Proving the ground-state spin of a dimer of face-sharing t₂g ions with five electrons as the hopping varies

The cluster has six orbitals and five electrons, with model parameters in eV:
- ion A: orbitals a, e and e′ at ε = 0; U = 5, J = 0.8
- ion B: orbitals a, e and e′ at ε = −1; U = 5, J = 0.8
Each atom has Σ εᵢnᵢ + U Σ nᵢ↑nᵢ↓, plus Kanamori's (U − 5J/2)nᵢnⱼ − 2J Sᵢ·Sⱼ + J(c†ᵢ↑c†ᵢ↓cⱼ↓cⱼ↑ + h.c.) for each pair of its orbitals. The hopping −t Σσ (c†ᵢσ cⱼσ + h.c.) has t = 0.8 for A(a)–B(a); t = −0.2 for A(e)–B(e) and A(e′)–B(e′).

Let H(λ) be this Hamiltonian with every hopping multiplied by λ. E(S) is the finite model's lowest energy with five electrons and total spin S. Which spin is lowest at each point of 1 ≤ λ ≤ 2.4?

Lower bounds are rounded down (after a tiny safety margin that can shift even round values), intervals where the spin is proved are rounded inwards, and those that contain a crossing outwards. Percentages come from the printed intervals.

Values on a grid prove nothing in between, but each E is a minimum of functions linear in λ, and so is concave. It therefore lies above the chord through any two lower bounds, between their points, and below the straight line ⟨H(λ)⟩ of any one trial state, whose slope is that state's hopping energy per unit λ. The lower bounds below come from verified Cholesky factorizations (the numbers of multiplets are 210 for S = 1/2 and six for S = 5/2; 0.1 s in all), and the lines from the lowest state at each point, rounded upwards.

λ | E(1/2) ≥ | line above E(1/2) | E(5/2) ≥ | line above E(5/2) | other spins ≥
1 | 7.0545 | 7.7365 − 0.6819λ | 6.9566 | 7.6351 − 0.6783λ | 7.0508
1.5 | 6.6362 | 8.1131 − 0.9845λ | 6.5999 | 7.7077 − 0.7384λ | 6.7114
1.6 | 6.5350 | 8.1986 − 1.0397λ | 6.5258 | 7.7181 − 0.7451λ | 6.6366
1.625 | 6.5088 | 8.2204 − 1.0532λ | 6.5071 | 7.7206 − 0.7466λ | 6.6176
2.4 | 5.5476 | 8.9224 − 1.4061λ | 5.9159 | 7.774 − 0.7741λ | 5.7952

The lines above E(5/2) from λ = 1 and 1.5 meet at λ ≈ 1.208, at a height of 6.8157. The nearest rival chord, under E(1/2), is at 6.8805 there and clears both ends too, so S = 5/2 on that whole interval. The points were chosen one at a time, each near the middle of a long stretch that was still open. Using every interval's chords and the lines from its two ends, they decide this much:

point added | proved | share of the range left open
1 and 2.4 | S = 5/2 on (1, 1.24); S = 1/2 on (1.92, 2.4) | 49%
1.5 | S = 5/2 on (1, 1.57); S = 1/2 on (1.67, 2.4) | 7.1%
1.6 | S = 5/2 on (1, 1.618); S = 1/2 on (1.634, 2.4) | 1.1%
1.625 | S = 5/2 on (1, 1.6278); S = 1/2 on (1.6314, 2.4) | 0.26%

The sextet and the doublet cross somewhere in 1.6278 ≤ λ ≤ 1.6314. At λ = 1.625 their lines' slopes are −0.7466 and −1.0532, so raising λ favours the doublet.